Ground-state bootstrap of coupled anharmonic modes

On the whole of ℝ², with ħ = 1, H = ½(p_x² + p_y²) + V and
  V = −2x² + x⁴ + y² + y⁴ + 0.25x + 0.25xy² + 0.1y³.
Bound the ground energy E₀ on both sides.

Bounds, including derived ones, are rounded outwards (lower ones down, upper ones up). Widths, growth factors and percentages come from the printed numbers, and keep two significant digits.

The partial derivatives of V are
  V_x = 4x³ + 0.25y² − 4x + 0.25
  V_y = 4y³ + 0.5xy + 0.3y² + 2y
Stationarity, ⟨[H, O]⟩ = 0, gives
  O = xp_x: ⟨p_x²⟩ = 4⟨x⁴⟩ + 0.25⟨xy²⟩ − 4⟨x²⟩ + 0.25⟨x⟩
  O = yp_y: ⟨p_y²⟩ = 4⟨y⁴⟩ + 0.5⟨xy²⟩ + 0.3⟨y³⟩ + 2⟨y²⟩
  O = p_x: 4⟨x³⟩ + 0.25⟨y²⟩ − 4⟨x⟩ + 0.25 = 0
  O = p_y: 4⟨y³⟩ + 0.5⟨xy⟩ + 0.3⟨y²⟩ + 2⟨y⟩ = 0
So E₀ = ⟨ε⟩, with ε = 3x⁴ + 3y⁴ + 0.625xy² + 0.25y³ − 4x² + 2y² + 0.375x.

Every state has ⟨O†O⟩ ≥ 0, and the ground state also has ⟨O†[H, O]⟩ ≥ 0, as O cannot lower its energy. For O = ∂_x + W, with a polynomial W, these are ⟨P⟩ ≥ 0 and ⟨N⟩ ≥ 0, where
  P = xV_x + W² − W_x, N = ½V_xx − 2WV_x + 0.5|∇W|², and likewise in the other variables.

From below:
  O = ∂_x + 0.2 + 0.5x − 0.3x² + 0.5y²: P₁ = 4.09x⁴ − 0.3x²y² + 0.25y⁴ − 0.3x³ + 0.75xy² − 3.87x² + 0.2y² + 1.05x − 0.46
  O = ∂_y + 1.8y: P₂ = 4y⁴ + 0.5xy² + 0.3y³ + 5.24y² − 1.8
  ε − 0.5P₁ − 0.5P₂ = 0.955x⁴ + 0.15x²y² + 0.875y⁴ + 0.15x³ + 0.1y³ − 2.065x² − 0.72y² − 0.15x + 1.13
This equals −0.14 + vᵀGv, where the positive pivots of G's Gaussian elimination show that it is a sum of squares:
  v = (y², x², y, x, 1), G = [0.875, 0.075, 0.05, 0, −0.378; 0.075, 0.955, 0, 0.075, −1.04; 0.05, 0, 0.036, 0, 0; 0, 0.075, 0, 0.015, −0.075; −0.378, −1.04, 0, −0.075, 1.27], pivots ≈ 0.88, 0.95, 0.033, 0.0091, 0.025
Hence E₀ ≥ −0.14.

From above:
  O = ∂_x + 2.5x: N₃ = −20x⁴ − 1.25xy² + 26x² − 1.25x + 1.125
  O = ∂_y + 2.5y: N₄ = −20y⁴ − 2.5xy² − 1.5y³ − 4y² + 0.25x + 0.3y + 4.125
  −ε − 0.15N₃ − 0.23N₄ + 0.01V_y = 1.6y⁴ + 0.1375xy² + 0.135y³ + 0.1x² + 0.005xy − 1.077y² − 0.245x − 0.049y − 1.1175
This equals −1.43 + vᵀGv:
  v = (y², y, x, 1), G = [1.6, 0.0675, 0.06875, −0.55; 0.0675, 0.023, 0.0025, −0.0245; 0.06875, 0.0025, 0.1, −0.1225; −0.55, −0.0245, −0.1225, 0.3125], pivots ≈ 1.6, 0.020, 0.097, 0.023
Hence E₀ ≤ 1.43.

Give weight 1 to x and y and weight 2 to each momentum. Both conditions, for all O up to a total weight, and stationarity, for products of two such O, form a semidefinite program in the moments. Its least and greatest ⟨H⟩ bound E₀, and its duals are checked exactly. The width between the bounds is relative to the zero-point energy, E₀ − min V ≈ 1.98.

constraints | free moments | lower | upper | width | seconds
⟨V⟩ with position moments only | 14 | −1.2538 | none | — | 0.02
weight 2, without ⟨O†[H, O]⟩ ≥ 0 | 11 | −0.09 | none | — | 0.03
weight 2 (8 operators) | 17 | −0.09 | 1.33 | 0.72 | 0.05
weight 3 (16 operators) | 35 | 0.685 | 1.04 | 0.18 | 0.1
weight 4 (30 operators) | 52 | 0.72923 | 0.791 | 0.031 | 0.6
weight 5 (50 operators) | 85 | 0.7298020 | 0.7310 | 6.1×10⁻⁴ | 2
weight 6 (80 operators) | 115 | 0.72980827 | 0.7298183 | 5.1×10⁻⁶ | 12
weight 7 (120 operators) | 167 | 0.72980842 | 0.72980851 | 4.5×10⁻⁸ | 55

Trial states give E₀ ≤ 0.73035 (Hartree product) and E₀ ≤ 0.72980843 (44 oscillator states a variable). The bootstrap's upper bound passes the first at weight 6.

With constraints left out at weight 5, each bound's distance from the opposite end of the best interval, [0.72980842, 0.72980843], grows by the factor in brackets:

restriction | lower | upper
momenta appear in no product | 0.698 (×4900) | 1.18 (×380)
no product of two momenta | 0.72934 (×73) | 0.803 (×61)
⟨O†O⟩ only without momenta | 0.7255 (×670) | 0.754 (×20)
⟨O†[H, O]⟩ ≥ 0 only to weight 4, stationarity kept | 0.72923 (×90) | 0.791 (×51)
no O of weight 5 acts on x | 0.72924 (×88) | 0.791 (×51)

The same constraints bound other means. The further columns are uncertified.

mean of | certified at weight 5 | a loose optimum at weight 2, without ⟨O†[H, O]⟩ ≥ 0 | Hartree product state
x | [−0.4000, −0.3982] | −0.037 | −0.40
y | [−0.01486, −0.01484] | −0.016 | −0.015
x² | [0.64274, 0.64335] | 1.05 | 0.64
y² | [0.23856, 0.23859] | 0.28 | 0.24
xy | [0.006523, 0.006550] | 0.0027 | 0.0059
x⁴ | [0.8536, 0.8551] | 1.12 | 0.85
p_x² | [0.7193, 0.7220] | 0.24 | 0.72

The covariance of x and y is in [0.000579, 0.000641], so they are correlated. The variance of x is at least 0.482, so the dipole sum rule makes its polarizability at least 4 × 0.482² ≥ 0.929. A Gaussian with variances 0.37 and 0.23, centred at (−0.35, −0.02), gives E₀ ≤ 0.875, above the best upper bound by 7.3% of the zero-point energy.